Three-index conditions on a few orbitals: fluoroacetylene (HCCF) with C2–F at 1.5 Å, (10e, 8o)

The model geometry is linear, with these bond lengths in Å: C1–C2 1.20; C2–F 1.27; C1–H 1.07. From there C2–F is set to 1.5 Å, the pieces moving rigidly. H is the Coulomb Hamiltonian of 10 electrons in the 8 natural orbitals of a ¹A₁ CASSCF/def2-SVP solution, with 6 inner orbitals (6 a₁) kept full. This finite model is defined by its integrals in double precision, and its lower bounds say nothing about the continuum.

Orbitals (C2v labels; main atomic weights):
1 (b₁), 2 (b₂): F 2pπ
3 (a₁): σ(C2–F); F 2p 68%, C2 2p 19%
4 (b₁), 5 (b₂): π(C1–C2); C1 2p 51%, C2 2p 48%
6 (b₁), 7 (b₂): π*(C1–C2); C2 2p 49%, C1 2p 48%
8 (a₁): σ*(C2–F); C2 2p 34%, F 2p 29%, C2 2s 27%

The determinant Φ with occupations |22222000⟩ lies at −175.4617 hartree. E is H's lowest singlet eigenvalue, in millihartree (mEh) from there, and −E will be called the correlation energy. On which orbitals must T1 and T2′ be imposed to mend the DQG lower bound?

Energy bounds are rounded outwards (lower ones down, upper ones up). The gaps and percentages that follow come from the printed numbers.

⟨H⟩ is linear in the one- and two-electron density matrices (the moments), so its minimum under conditions that every state obeys is a lower bound, here certified in interval arithmetic. The minimizing moments are called the optimum. With annihilators a, occupations n = a†a and their total N, ⟨B†B⟩ ≥ 0 for any linear combination B of monomials aa (D), a†a† (Q) or a†a (G). For aaa (T1) or a†aa (T2), the three-electron terms cancel in ⟨B†B + BB†⟩ ≥ 0. T2′ is ⟨B†B + CC†⟩ ≥ 0, where C is of type a†aa and B adds single annihilators to it. The moments are spin-invariant, and obey the sum rules ⟨X(N − 10)⟩ = ⟨XS_z⟩ = 0 for X = 1 or a†a.

Full CI (326 ¹A₁ functions) gives a state Ψ with the leading weights |22222000⟩ 0.913, |22211110⟩ 0.021, |22022002⟩ 0.019, |22202200⟩ 0.016, |22220020⟩ 0.016, |12122101⟩ 0.0031 and occupations 1.995, 1.995, 1.947, 1.940, 1.940, 0.064, 0.064, 0.054. Ψ proves E ≤ −121.529 and is numerically exact, so a lower bound's gap to that is its own slack. DQG gives E ≥ −130.40 in 0.1 s, a gap of 8.871 mEh, or 7.3% of the correlation energy.

Restricted to k orbitals, T1 and T2′ are matrices with one row for each operator, or k(2k² − k + 1) spin-adapted rows. The DQG optimum, with (uncertified) occupations 1.993, 1.993, 1.942, 1.932, 1.932, 0.072, 0.072, 0.063, violates them by over 10⁻⁵ on 3 of the 28 pairs, 24 of the 56 triples and 57 of the 70 quadruples of orbitals. An eigenvalue is the least value of a condition's mean square over B with coefficients of norm 1. Each line below adds the conditions on one of the most violated sets to DQG, or on all sets of a size at once, as separate matrices.
orbitals | rows | lowest eigenvalue | E ≥ | DQG gap closed
{4,7} | 14 | −0.00084 | −130.40 | 0%
{5,6} | 14 | −0.00084 | −130.40 | 0%
{1,5,6} | 48 | −0.0025 | −130.39 | 0.1%
{2,4,7} | 48 | −0.0025 | −130.39 | 0.1%
{4,6,7} | 48 | −0.0025 | −130.37 | 0.3%
{3,4,6,8} | 116 | −0.010 | −129.24 | 13%
{3,5,7,8} | 116 | −0.010 | −129.24 | 13%
{4,5,6,7} | 116 | −0.0056 | −129.97 | 4.8%
{1,4,5,6} | 116 | −0.0035 | −130.35 | 0.6%
all pairs | 392 | – | −130.40 | 0%
all triples | 2688 | – | −130.21 | 2.1%
all quadruples | 8120 | – | −127.10 | 37%

Now grow the best of those quadruples, 3 [σ(C2–F)], 5 [π(C1–C2)], 7 [π*(C1–C2)] and 8 [σ*(C2–F)], by adding each time the orbital that exposes the lowest eigenvalue. The DQG optimum violates T1 on the set. Take B₁ = a₈↓a₈↑a₅↑ and B₂ = a₈↑a₇↓a₃↑ (braces are anticommutators).
rounded mean of | Ψ | DQG
{B₁†, B₁} = n₅↑n₈↑n₈↓ + (1−n₅↑)(1−n₈↑)(1−n₈↓) = 1 − n₅↑ − n₈↑ − n₈↓ + n₅↑n₈↑ + n₅↑n₈↓ + n₈↑n₈↓ | 0.0492 | 0.0487
{B₂†, B₂} = n₃↑n₇↓n₈↑ + (1−n₃↑)(1−n₇↓)(1−n₈↑) | 0.0017 | −0.0006
{B₁†, B₂} = −[n₈↑ + (1−n₈↑)]a†₅↑a†₈↓a₇↓a₃↑ = −a†₅↑a†₈↓a₇↓a₃↑ | 0.0067 | 0.0124
The last column's −0.0006 for B₂ is already impossible, and the cross term makes it worse. For B = B₁ − 3B₂, ⟨B†B + BB†⟩ = 0.0487 − 9×0.0006 − 6×0.0124 = −0.0311, against 0.0243 in Ψ.
The DQG optimum violates T2′ on the set. Take B₁ = a†₇↓a₈↑a₅↑ and B₂ = a†₈↓a₈↑a₃↑.
rounded mean of | Ψ | DQG
{B₁†, B₁} = n₅↑(1−n₇↓)n₈↑ + (1−n₅↑)n₇↓(1−n₈↑) = n₇↓ − n₅↑n₇↓ + n₅↑n₈↑ − n₇↓n₈↑ | 0.0420 | 0.0401
{B₂†, B₂} = n₃↑n₈↑(1−n₈↓) + (1−n₃↑)(1−n₈↑)n₈↓ | 0.0022 | 0.0008
{B₁†, B₂} = −[n₈↑ + (1−n₈↑)]a†₅↑a†₈↓a₇↓a₃↑ = −a†₅↑a†₈↓a₇↓a₃↑ | 0.0067 | 0.0124
In the last column the cross term's size exceeds the Cauchy–Schwarz limit √(0.0401×0.0008) = 0.0057. For B = B₁ − 3B₂, ⟨B†B + BB†⟩ = 0.0401 + 9×0.0008 − 6×0.0124 = −0.0271, against 0.0216 in Ψ. With 116 rows on {3,5,7,8} (0.1 s), E ≥ −129.24: 13% of the DQG gap is closed.

Adding orbital 1, 2, 4 or 6 would expose an eigenvalue of −0.00061, −0.0020, −0.0022 or −0.0018, so 4 [π(C1–C2)] is next. The previous optimum violates T1 on the enlarged set. Take B₁ = a₇↓a₅↑a₄↑ and B₂ = a₇↑a₅↑a₄↓.
rounded mean of | Ψ | optimum
{B₁†, B₁} = n₄↑n₅↑n₇↓ + (1−n₄↑)(1−n₅↑)(1−n₇↓) = 1 − n₄↑ − n₅↑ − n₇↓ + n₄↑n₅↑ + n₄↑n₇↓ + n₅↑n₇↓ | 0.0086 | 0.0063
{B₂†, B₂} = n₄↓n₅↑n₇↑ + (1−n₄↓)(1−n₅↑)(1−n₇↑) | 0.0041 | 0.0018
{B₁†, B₂} = [n₅↑ + (1−n₅↑)]a†₄↑a†₇↓a₇↑a₄↓ = a†₄↑a†₇↓a₇↑a₄↓ | 0.0031 | 0.0044
In the last column the cross term's size exceeds the Cauchy–Schwarz limit √(0.0063×0.0018) = 0.0034. For B = B₁ − 2B₂, ⟨B†B + BB†⟩ = 0.0063 + 4×0.0018 − 4×0.0044 = −0.0041, against 0.0126 in Ψ.
The previous optimum violates T2′ on the enlarged set. For B = a†₄↓a₈↑a₃↑, {B†, B} = n₃↑(1−n₄↓)n₈↑ + (1−n₃↑)n₄↓(1−n₈↑) = n₄↓ − n₃↑n₄↓ + n₃↑n₈↑ − n₄↓n₈↑ has the mean 0.0008 in Ψ, but −0.0012 in that optimum. With 230 rows on {3,4,5,7,8} (0.3 s), E ≥ −129.04: 15% of the DQG gap is closed.

Adding orbital 1, 2 or 6 would expose an eigenvalue of −0.0016, −0.0021 or −0.0098, so 6 [π*(C1–C2)] is next. The previous optimum violates T1 on the enlarged set. Take B₁ = a₆↓a₆↑a₃↑ and B₂ = a₈↓a₆↑a₄↑.
rounded mean of | Ψ | optimum
{B₁†, B₁} = n₃↑n₆↑n₆↓ + (1−n₃↑)(1−n₆↑)(1−n₆↓) = 1 − n₃↑ − n₆↑ − n₆↓ + n₃↑n₆↑ + n₃↑n₆↓ + n₆↑n₆↓ | 0.0403 | 0.0391
{B₂†, B₂} = n₄↑n₆↑n₈↓ + (1−n₄↑)(1−n₆↑)(1−n₈↓) | 0.0032 | 0.0019
{B₁†, B₂} = [n₆↑ + (1−n₆↑)]a†₃↑a†₆↓a₈↓a₄↑ = a†₃↑a†₆↓a₈↓a₄↑ | −0.0067 | −0.0124
In the last column the cross term's size exceeds the Cauchy–Schwarz limit √(0.0391×0.0019) = 0.0086. For B = B₁ + 3B₂, ⟨B†B + BB†⟩ = 0.0391 + 9×0.0019 − 6×0.0124 = −0.0182, against 0.0289 in Ψ.
The previous optimum violates T2′ on the enlarged set. Take B₁ = a†₈↓a₆↓a₆↑ and B₂ = a†₃↑a₆↑a₄↑.
rounded mean of | Ψ | optimum
{B₁†, B₁} = n₆↑n₆↓(1−n₈↓) + (1−n₆↑)(1−n₆↓)n₈↓ = n₈↓ + n₆↑n₆↓ − n₆↑n₈↓ − n₆↓n₈↓ | 0.0410 | 0.0404
{B₂†, B₂} = (1−n₃↑)n₄↑n₆↑ + n₃↑(1−n₄↑)(1−n₆↑) | 0.0030 | 0.0003
{B₁†, B₂} = −[n₆↑ + (1−n₆↑)]a†₃↑a†₆↓a₈↓a₄↑ = −a†₃↑a†₆↓a₈↓a₄↑ | 0.0067 | 0.0124
In the last column the cross term's size exceeds the Cauchy–Schwarz limit √(0.0404×0.0003) = 0.0035. For B = B₁ − 3B₂, ⟨B†B + BB†⟩ = 0.0404 + 9×0.0003 − 6×0.0124 = −0.0313, against 0.0278 in Ψ. With 402 rows on {3,4,5,6,7,8} (0.4 s), E ≥ −126.04: 49% of the DQG gap is closed.

Adding orbital 1 or 2 would expose an eigenvalue of −0.0031 or −0.0031, so 1 [F 2pπ] is next. With 644 rows on {1,3,4,5,6,7,8} (0.9 s), E ≥ −124.66: 65% of the DQG gap is closed.

Orbital 2 [F 2pπ] comes last. With 968 rows on {1,2,3,4,5,6,7,8} (1.8 s), E ≥ −122.458: 90% of the DQG gap is closed, and 0.929 mEh (0.76% of the correlation energy) is left.

Leaving one orbital out loses part of the full gain, from DQG to T1 and T2′ on all orbitals:
orbital | occupation in Ψ | E ≥ | share of the full gain lost
1 [F 2pπ] | 1.995 | −124.66 | 28%
2 [F 2pπ] | 1.995 | −124.66 | 28%
3 [σ(C2–F)] | 1.947 | −128.06 | 71%
4 [π(C1–C2)] | 1.940 | −127.61 | 65%
5 [π(C1–C2)] | 1.940 | −127.61 | 65%
6 [π*(C1–C2)] | 0.064 | −127.79 | 67%
7 [π*(C1–C2)] | 0.064 | −127.79 | 67%
8 [σ*(C2–F)] | 0.054 | −127.86 | 68%

So 6 of the 8 orbitals, with 42% of the rows, bring 55% of what all 8 gain.